Adsorbed layer on the triangular lattice, with V₁, V₂ and W

The infinite triangular lattice consists of the integer points (x, y), with metric R² = x² + xy + y². Each site has an occupation n = 0 or 1, and H = Σ V nᵢnⱼ + Σ W nᵢnⱼnₖ, counting each pair once, with couplings labelled by symmetry class. The particles model adatoms on the fcc hollow sites of a (111) face, ignoring any lower symmetry of the substrate. W acts on every image of the triangle (0,0), (1,0), (1,1) (6 per site).

class | R² | example | pairs per site
1 | 1 | (0,0) to (1,0) | 3
2 | 3 | (0,0) to (1,1) | 3

Bound the least energy per site E₀ at each coverage θ from 0 to 1, for (V₁, V₂, W) = (20, 2, −1), (5, 4, −1), (−3, 1, 1), (5, 2, −1), (10, 3, 2), (12, 1, 1), (8, 1, 1), (12, 1, −1), (5, −1, 1) and (−6, 3, 1).

With spatial averages θ = ⟨n⟩, P = ⟨nᵢnⱼ⟩ and T = ⟨nᵢnⱼnₖ⟩, the energy per site is E = 3V₁P₁ + 3V₂P₂ + 6WT. An inequality that holds in every state of a small cluster can be averaged over all the cluster's symmetry images. That makes it a linear constraint on these moments in any configuration, periodic or not. Below, a, b, c, … are the values on a cluster's sites, in order, and brackets give the classes of their pairs. Coexisting domains of two structures attain the chord between their points (θ, E). Kanamori's method proves a chord to be E₀ by writing E minus the chord as a sum of nonnegative terms.

For (20, 2, −1), E = 60P₁ + 6P₂ − 6T. A search of periodic cells suggests these structures, with moments (θ, P₁, P₂, T):
I: the empty lattice; (0, 0, 0, 0); E = 0
II: particles only at (0,0), with periods (2,0), (0,2) (4-site 2×2 cell); (1/4, 0, 0, 0); E = 0
III: particles only where x − y ≡ 0 mod 3 (3-site √3×√3 cell); (1/3, 0, 1/3, 0); E = 2
IV: particles only where y ≡ 0 mod 2 (2-site cell); (1/2, 1/6, 1/6, 0); E = 11
V: vacancies only where x − y ≡ 0 mod 3 (3-site √3×√3 cell); (2/3, 1/3, 2/3, 1/3); E = 22
VI: the full lattice; (1, 1, 1, 1); E = 60

On the triangle a (0,0), b (1,0), c (1,1) [ac in class 2; abc in T], L₁ = ⟨ac(1−b)⟩ = P₂ − T ≥ 0.
Chord I–II is exact, as E = 6L₁ + 60P₁ ≥ 0.
On the rhombus a (0,0), b (1,0), c (0,1), d (1,1) [ab, ac, bc, bd, cd in class 1; ad in 2; abd, acd in T], L₂ = ⟨abc + bcd(1−a) + (1−a)(1−b)(1−c)(1−d)⟩ = 1 − 4θ + 5P₁ + P₂ − 2T ≥ 0.
Chord II–III is exact, as E − (24θ − 6) = 6L₂ + 30P₁ + 6T ≥ 0.
On (0,0), (1,0), (0,1) [all pairs in class 1], the integer N = a+b+c has ⟨N⟩ = 3θ and ⟨N²⟩ = 3θ + 6P₁, so (N−1)(N−2) ≥ 0 gives L₃ = 1 − 3θ + 3P₁ ≥ 0.
Chord III–IV is exact, as E − (54θ − 16) = 6L₂ + 10L₃ + 6T ≥ 0.
On (0,0), (1,0), (1,1) [ab, bc in 1; ac in 2; abc in T], L₄ = ⟨(1−a)(1−b)(1−c)⟩ = 1 − 3θ + 2P₁ + P₂ − T ≥ 0.
Chord IV–V is exact, as E − (66θ − 22) = 16L₃ + 6L₄ ≥ 0.
On (0,0), (1,0) [in class 1], L₅ = ⟨(1−a)(1−b)⟩ = 1 − 2θ + P₁ ≥ 0.
Chord V–VI is exact, as E − (114θ − 54) = 6L₄ + 48L₅ ≥ 0.

So at chemical potential μ the ground state has θ = 1/4 for 0 < μ < 24, θ = 1/3 for 24 < μ < 54, θ = 1/2 for 54 < μ < 66 and θ = 2/3 for 66 < μ < 114. A linear program at fixed θ also bounds E₀, starting from the range that the one-site moment leaves each term alone (Fréchet's inequalities). The table gives its bound at the θ of II, III, IV and V as larger clusters are admitted, and the worst gap there, relative to the 50/9 by which V beats a random arrangement with the same θ, which has E = 248/9.

θ | 1/4 | 1/3 | 1/2 | 2/3 | gap
each term alone (Fréchet) | −3/2 | −2 | −3 | 18 | 252%
plus L on ≤ 3 sites | 0 | 0 | 11 | 22 | 36%
plus L on ≤ 4 sites | 0 | 2 | 11 | 22 | 0

For (5, 4, −1), E = 15P₁ + 12P₂ − 6T. The candidates are:
I: θ = 0, E = 0
II: θ = 1/4, E = 0
IV: θ = 1/2, E = 9/2
VII: vacancies only where y ≡ 0 mod 3 (3-site cell); (2/3, 4/9, 1/3, 2/9); E = 28/3
VIII: vacancies only at (0,0), with periods (2,0), (0,2) (4-site 2×2 cell); (3/4, 1/2, 1/2, 1/4); E = 12
VI: θ = 1, E = 21

Chord I–II is exact, as E = 6L₁ + 15P₁ + 6P₂ ≥ 0.
On the centred triangle a (1,−1), b (−1,0), c (0,0), d (0,1) [ac, bc, cd in 1; ab, ad, bd in 2; abc, acd, bcd in T], L₆ = ⟨abd(1−c) + (1−a)(1−b)(1−c)(1−d)⟩ = 1 − 4θ + 3P₁ + 3P₂ − 3T ≥ 0.
Chord II–IV is exact, as E − (18θ − 9/2) = (3/4)L₂ + (15/4)L₆ + (27/4)T ≥ 0.
On the centred triangle a (1,−1), b (−1,0), c (0,0), d (0,1) [ac, bc, cd in 1; ab, ad, bd in 2], N = a+b+c+d has ⟨N⟩ = 4θ and ⟨N²⟩ = 4θ + 6P₁ + 6P₂, so (N−2)(N−3) ≥ 0 gives L₇ = 3 − 8θ + 3P₁ + 3P₂ ≥ 0.
Chord IV–VII is exact, as E − (29θ − 10) = 3L₄ + L₆ + 2L₇ ≥ 0.
On (0,0), (1,1) [in class 2], L₈ = ⟨(1−a)(1−b)⟩ = 1 − 2θ + P₂ ≥ 0.
Chord VII–VIII is exact, as E − (32θ − 12) = 6L₄ + L₇ + 3L₈ ≥ 0.
Chord VIII–VI is exact, as E − (36θ − 15) = 6L₄ + 3L₅ + 6L₈ ≥ 0.
So θ = 1/4 for 0 < μ < 18, θ = 1/2 for 18 < μ < 29, θ = 2/3 for 29 < μ < 32 and θ = 3/4 for 32 < μ < 36.

For (−3, 1, 1), E = −9P₁ + 3P₂ + 6T. The candidates are:
I: θ = 0, E = 0
IX: particles only where y ≡ 0, 1 mod 4 (4-site cell); (1/2, 1/3, 1/6, 1/6); E = −3/2
VII: θ = 2/3, E = −5/3
VIII: θ = 3/4, E = −3/2
VI: θ = 1, E = 0

On the centred triangle a (1,−1), b (−1,0), c (0,0), d (0,1) [ac, bc, cd in class 1; abc, acd, bcd in T], L₉ = ⟨abcd + c(1−a)(1−b)(1−d)⟩ = θ − 3P₁ + 3T ≥ 0.
Chord I–IX is exact, as E + 3θ = 3L₁ + 3L₉ ≥ 0.
On (0,0), (1,0), (1,1) [ab, bc in class 1; abc in T], L₁₀ = ⟨b(1−a)(1−c)⟩ = θ − 2P₁ + T ≥ 0.
Chord IX–VII is exact, as E − (−θ − 1) = L₆ + 2L₉ + 3L₁₀ ≥ 0.
Chord VII–VIII is exact, as E − (2θ − 3) = 3L₈ + L₉ + 3L₁₀ ≥ 0.
Chord VIII–VI is exact, as E − (6θ − 6) = 3L₅ + 3L₈ + 6L₁₀ ≥ 0.
So θ = 1/2 for −3 < μ < −1, θ = 2/3 for −1 < μ < 2 and θ = 3/4 for 2 < μ < 6. At θ = 2/3 the linear program's bound, with Fréchet's inequalities always kept, drops from −5/3 to −2 without L₁₀. No other single L matters there.

For (5, 2, −1), E = 15P₁ + 6P₂ − 6T. The candidates are:
I: θ = 0, E = 0
II: θ = 1/4, E = 0
IV: θ = 1/2, E = 7/2
V: θ = 2/3, E = 7
VI: θ = 1, E = 15

Chord I–II is exact, as E = 6L₁ + 15P₁ ≥ 0.
Chord II–IV is exact, as E − (14θ − 7/2) = (9/4)L₂ + (5/4)L₆ + (9/4)T ≥ 0.
Chord IV–V is exact, as E − (21θ − 7) = L₃ + 6L₄ ≥ 0.
Chord V–VI is exact, as E − (24θ − 9) = 6L₄ + 3L₅ ≥ 0.
So θ = 1/4 for 0 < μ < 14, θ = 1/2 for 14 < μ < 21 and θ = 2/3 for 21 < μ < 24.

For (10, 3, 2), E = 30P₁ + 9P₂ + 12T. The candidates are:
I: θ = 0, E = 0
II: θ = 1/4, E = 0
IV: θ = 1/2, E = 13/2
VIII: θ = 3/4, E = 45/2
VI: θ = 1, E = 51

Chord I–II is exact, as E = 30P₁ + 9P₂ + 12T ≥ 0.
Chord II–IV is exact, as E − (26θ − 13/2) = (21/4)L₂ + (5/4)L₆ + (105/4)T ≥ 0.
On the rhombus a (0,0), b (1,0), c (0,1), d (1,1) [ab, ac, bc, bd, cd in 1; ad in 2], N = a+b+c+d has ⟨N⟩ = 4θ and ⟨N²⟩ = 4θ + 10P₁ + 2P₂, so (N−2)(N−3) ≥ 0 gives L₁₁ = 3 − 8θ + 5P₁ + P₂ ≥ 0.
Chord IV–VIII is exact, as E − (64θ − 51/2) = (1/4)L₇ + 4L₉ + (33/4)L₁₁ ≥ 0.
Chord VIII–VI is exact, as E − (114θ − 63) = 54L₅ + 9L₈ + 12L₁₀ ≥ 0.
So θ = 1/4 for 0 < μ < 26, θ = 1/2 for 26 < μ < 64 and θ = 3/4 for 64 < μ < 114.

For (12, 1, 1), E = 36P₁ + 3P₂ + 6T. The candidates are:
I: θ = 0, E = 0
II: θ = 1/4, E = 0
III: θ = 1/3, E = 1
IV: θ = 1/2, E = 13/2
V: θ = 2/3, E = 16
VIII: θ = 3/4, E = 21
VI: θ = 1, E = 45

Chord I–II is exact, as E = 36P₁ + 3P₂ + 6T ≥ 0.
Chord II–III is exact, as E − (12θ − 3) = 3L₂ + 21P₁ + 12T ≥ 0.
Chord III–IV is exact, as E − (33θ − 10) = 3L₂ + 7L₃ + 12T ≥ 0.
On the rhombus a (0,0), b (1,0), c (0,1), d (1,1) [bc in 1; ad in 2; abd, acd in T], L₁₂ = ⟨abcd + a(1−b)(1−c)(1−d) + (1−a)(1−b)(1−c)⟩ = 1 − 2θ + P₁ − P₂ + 2T ≥ 0.
Chord IV–V is exact, as E − (57θ − 22) = (1/2)L₂ + 12L₄ + (19/2)L₁₂ ≥ 0.
Chord V–VIII is exact, as E − (60θ − 24) = 12L₄ + 3L₅ + 9L₁₂ ≥ 0.
Chord VIII–VI is exact, as E − (96θ − 51) = 48L₅ + 3L₈ + 6L₁₀ ≥ 0.
So θ = 1/4 for 0 < μ < 12, θ = 1/3 for 12 < μ < 33, θ = 1/2 for 33 < μ < 57, θ = 2/3 for 57 < μ < 60 and θ = 3/4 for 60 < μ < 96.

For (8, 1, 1), E = 24P₁ + 3P₂ + 6T. The candidates are:
I: θ = 0, E = 0
II: θ = 1/4, E = 0
III: θ = 1/3, E = 1
IV: θ = 1/2, E = 9/2
VIII: θ = 3/4, E = 15
VI: θ = 1, E = 33

Chord I–II is exact, as E = 24P₁ + 3P₂ + 6T ≥ 0.
Chord II–III is exact, as E − (12θ − 3) = 3L₂ + 9P₁ + 12T ≥ 0.
Chord III–IV is exact, as E − (21θ − 6) = (9/2)L₂ + (3/2)L₁₂ + 12T ≥ 0.
Chord IV–VIII is exact, as E − (42θ − 33/2) = (15/2)L₄ + (3/4)L₇ + (27/4)L₁₂ ≥ 0.
Chord VIII–VI is exact, as E − (72θ − 39) = 36L₅ + 3L₈ + 6L₁₀ ≥ 0.
So θ = 1/4 for 0 < μ < 12, θ = 1/3 for 12 < μ < 21, θ = 1/2 for 21 < μ < 42 and θ = 3/4 for 42 < μ < 72.

For (12, 1, −1), E = 36P₁ + 3P₂ − 6T. The candidates are:
I: θ = 0, E = 0
II: θ = 1/4, E = 0
III: θ = 1/3, E = 1
V: θ = 2/3, E = 12
VI: θ = 1, E = 33

On the sites of L₁₀, ⟨ab(1−c) + bc(1−a)⟩ = 2P₁ − 2T, so L₁₃ = P₁ − T ≥ 0.
Chord I–II is exact, as E = 3L₁ + 3L₁₃ + 33P₁ ≥ 0.
Chord II–III is exact, as E − (12θ − 3) = 3L₂ + 21P₁ ≥ 0.
Chord III–V is exact, as E − (33θ − 10) = (13/2)L₂ + (7/2)L₁₂ ≥ 0.
Chord V–VI is exact, as E − (63θ − 30) = 3L₄ + 27L₅ + 3L₁₃ ≥ 0.
So θ = 1/4 for 0 < μ < 12, θ = 1/3 for 12 < μ < 33 and θ = 2/3 for 33 < μ < 63.

For (5, −1, 1), E = 15P₁ − 3P₂ + 6T. The candidates are:
I: θ = 0, E = 0
III: θ = 1/3, E = −1
V: θ = 2/3, E = 5
VIII: θ = 3/4, E = 15/2
VI: θ = 1, E = 18

On the sites of L₄, ⟨a(1−b)(1−c) + c(1−a)(1−b)⟩ = 2θ − 2P₁ − 2P₂ + 2T, so L₁₄ = θ − P₁ − P₂ + T ≥ 0.
Chord I–III is exact, as E + 3θ = 3L₁₄ + 18P₁ + 3T ≥ 0.
Chord III–V is exact, as E − (18θ − 7) = 4L₃ + 3L₁₂ ≥ 0.
Chord V–VIII is exact, as E − (30θ − 15) = 12L₅ + 3L₁₂ ≥ 0.
Chord VIII–VI is exact, as E − (42θ − 24) = 24L₅ + 3L₁₀ + 3L₁₄ ≥ 0.
So θ = 1/3 for −3 < μ < 18, θ = 2/3 for 18 < μ < 30 and θ = 3/4 for 30 < μ < 42.

For (−6, 3, 1), E = −18P₁ + 9P₂ + 6T. The candidates are:
I: θ = 0, E = 0
IX: θ = 1/2, E = −7/2
VII: θ = 2/3, E = −11/3
VI: θ = 1, E = −3

Chord I–IX is exact, as E + 7θ = 9L₁ + 4L₉ + 3L₁₀ ≥ 0.
Chord IX–VII is exact, as E − (−θ − 3) = 3L₆ + L₉ + 12L₁₀ ≥ 0.
Chord VII–VI is exact, as E − (2θ − 5) = 2L₆ + 3L₈ + 12L₁₀ ≥ 0.
So θ = 1/2 for −7 < μ < −1 and θ = 2/3 for −1 < μ < 2. At θ = 1/2 the linear program's bound drops from −7/2 to −15/4 without L₉ and −4 without L₁₀. No other single L matters there.

The searches whose results were kept took 1 s.